Weighted cluster bounds for the infinite-U Hubbard model on the Union Jack lattice at n = 1/2

Spin-½ electrons move on an infinite two-dimensional lattice with sites A and B in each cell, and the operators c are projected so that no site is doubly occupied. Each cell's bonds, with the far end's cell offset in brackets, are of two types:
  α (half-diagonals): A–B, B–A(1,0), B–A(0,1), B–A(1,1)
  β (sides): A–A(1,0), A–A(0,1)
Coordination numbers are 8 for A, and 4 for B.

  H = −Σ_bonds t T_ij,

with T_ij = Σ_σ (c†_iσ c_jσ + h.c.) and n_i = n_i↑ + n_i↓. Here t = 1. There are n = 1/2 electrons per site, or 1 per cell, and e is the ground-state energy per site. How well do clusters of 2 to 10 sites bound e from below?

Bounds are rounded outwards (lower ones down, upper ones up), and a tiny safety margin can shift even round values. Unless stated otherwise, gaps and percentages come from the printed numbers.

Single bonds. First write H as a sum of two-site operators h.
  α, 4 per cell (1 = A, 2 = B): h = −T_12. With N = 0 to 2 electrons the lowest levels are 0, −1 and 0.
  β, 2 per cell (1 = A, 2 = A): the same h as α.
The minima add, so e ≥ [4 × (−1) + 2 × (−1)]/2 = −3.0000.

Upper bounds come from trial states. Uncorrelated sites, filled at random, have energy 0. A Fermi sea with one fixed spin direction on each site (a net spin of 0.25 per site) gives e ≤ −0.9844. Separate strips holding 5/6 of the bonds, in matrix-product states of bond dimension 120, give e ≤ −1.0645. A gap is the distance from a lower bound to −1.0645, relative to the energy 1.0645 gained over the uncorrelated sites.

Anderson's clusters. Averaging a ground state over the lattice's symmetries keeps its energy and gives equivalent terms equal means. So if a cluster operator h has the same total coefficient, for each type of term, as one cell of H − μ Σ n_i, then 2e − μ = ⟨h⟩, which is at least the lowest level λ of h over all sectors of particle number and Sᶻ. Each bound has its own best μ, and a cluster's means refer to a mixture of the lowest states of h with the right density. The table gives the lower bound on e when each total is shared equally, and when the shares are optimized. Sites are named by position, so B10 is site B of cell (1,0).
row | sites | shape | bonds | largest sector | equal weights | optimized | gap | seconds
(a) | A00 B00 A01 | triangle | 2α 1β | 6 | −2.0001 | −2.0001 | 88% | <0.1
(b) | B00 A01 B01 A11 | two triangles | 4α 1β | 12 | −2.0001 | −2.0001 | 88% | <0.1
(c) | A00 B00 A01 A10 | two triangles | 3α 2β | 12 | −2.0166 | −2.0001 | 88% | <0.1
(d) | A00 B00 A01 A10 A11 | four triangles | 4α 4β | 30 | −1.7194 | −1.7194 | 62% | <0.1
(e) | A00 B00 A01 B01 A10 A11 | five triangles | 6α 4β | 90 | −1.6553 | −1.5910 | 49% | <0.1
(f) | B00 A01 B01 A02 B02 A11 A12 | six triangles | 8α 4β | 210 | −1.5956 | −1.5435 | 45% | 0.2
(g) | A00 B00 A01 B01 A02 A10 A11 | six triangles | 7α 5β | 210 | −1.6172 | −1.5504 | 46% | 0.3
(h) | A00 B00 A01 B01 A02 A10 A11 A12 | eight triangles | 8α 7β | 560 | −1.6121 | −1.5196 | 43% | 0.4
(i) | A00 B00 A01 B01 A02 A10 B10 A11 A12 | nine triangles | 10α 7β | 1680 | −1.5381 | −1.4516 | 36% | 2
(j) | B00 A01 B01 A10 B10 A11 B11 A12 A21 | eight triangles | 12α 4β | 1680 | −1.4730 | −1.3302 | 25% | 0.8
(k) | A00 B00 A01 B01 A10 B10 A11 B11 A12 A21 | ten triangles | 13α 6β | 4200 | −1.5048 | −1.3290 | 25% | 10
With equal weights (c), (h) and (k) each lose to some smaller cluster. Optimized, (i) with 9 sites beats every equal-weight row. At equal size, optimized (j) beats (i) despite having fewer bonds.

Number the sites as listed, from 1. Row (c) has bonds α 12 23 24, β 13 14. Its optimized weights, at μ = 0, round to
  h = −2 T_12 − 2(T_23 + T_24)/2 − 2(T_13 + T_14)/2.
With 0, 1, 2, … electrons the lowest levels are about 0.00, −3.24, −4.000, −3.00, 0.00. The proved minimum gives e ≥ −4.0001/2 ≥ −2.0001.

Row (e) has bonds α 12 23 25 26 34 46, β 13 15 36 56. Its optimized weights, at μ = 0.72, round to
  h = −0.89(T_12 + T_25)/2 − 1.61(T_23 + T_26)/2 − 1.5(T_34 + T_46)/2 − 1.45(T_13 + T_56)/2 − 0.23 T_15 − 0.32 T_36 − 0.29(n_1 + n_5)/2 − 0.43(n_3 + n_6)/2 − 0.79 n_2 + 0.07 n_4.
The levels are about 0.00, −2.47, −3.904, −3.907, −3.85, −2.98, −1.44. The proved minimum gives e ≥ [−3.9068 + 0.72]/2 = −1.5934. A separate certificate, not shown, has less rounded coefficients, and its own minimum over all particle numbers gives −1.5910.

Row (j) has bonds α 12 14 16 23 36 38 45 56 59 67 78 79, β 26 46 68 69. In its certificate, at μ = 0.64, h is the sum over rows of the coefficient times the average of the operators.
operators | equal share | mean at equal shares (uncertified) | optimized coefficient, rounded
T_ij on α bonds, total −4:
  T_12, T_14, T_23, T_38, T_45, T_59, T_78, T_79 | 2/3 | 0.58 | −0.24
  T_16, T_36, T_56, T_67 | 1/3 | 0.38 | −3.76
n_i on A, total −0.64:
  n_2, n_4, n_8, n_9 | 4/5 | 0.49 | −0.26
  n_6 | 1/5 | 0.47 | −0.38
The terms that leave no choice add −2(T_26 + T_46 + T_68 + T_69)/4 − 0.64(n_1 + n_3 + n_5 + n_7)/4.
The levels are about 0.00, −2.42, −3.23, −3.268, −3.300, −3.301, −3.285, −3.23, −3.17, −1.28. The proved minimum gives e ≥ [−3.3007 + 0.64]/2 ≥ −1.3304. A separate certificate with less rounded coefficients gives −1.3302. Equal weights let ⟨T_12⟩ exceed ⟨T_16⟩ by 0.20, and the optimum brings both to about 0.51.

Reweighting (j) gains 0.1428, or 35% of its gap at equal weights. By the unrounded bounds of separate runs, reweighting only T_ij gives 95% of that gain and only n_i gives under 1%.

The gap 0.2657 of (j) splits among the terms of H by the difference of their uncertified means:
term | coefficient per site | mean in the bound | in the best trial state | part of the gap
T_ij on α bonds | −2 | 0.5109 | 0.4006 | 0.221
T_ij on β bonds | −1 | 0.3084 | 0.2634 | 0.045

Result: −1.3290 ≤ e ≤ −1.0645, a gap of 25%. The lower bound comes from row (k), by a separate certificate that is not shown. The best mean-field energy found, −0.9844, is too high by 0.0801 to 0.3446.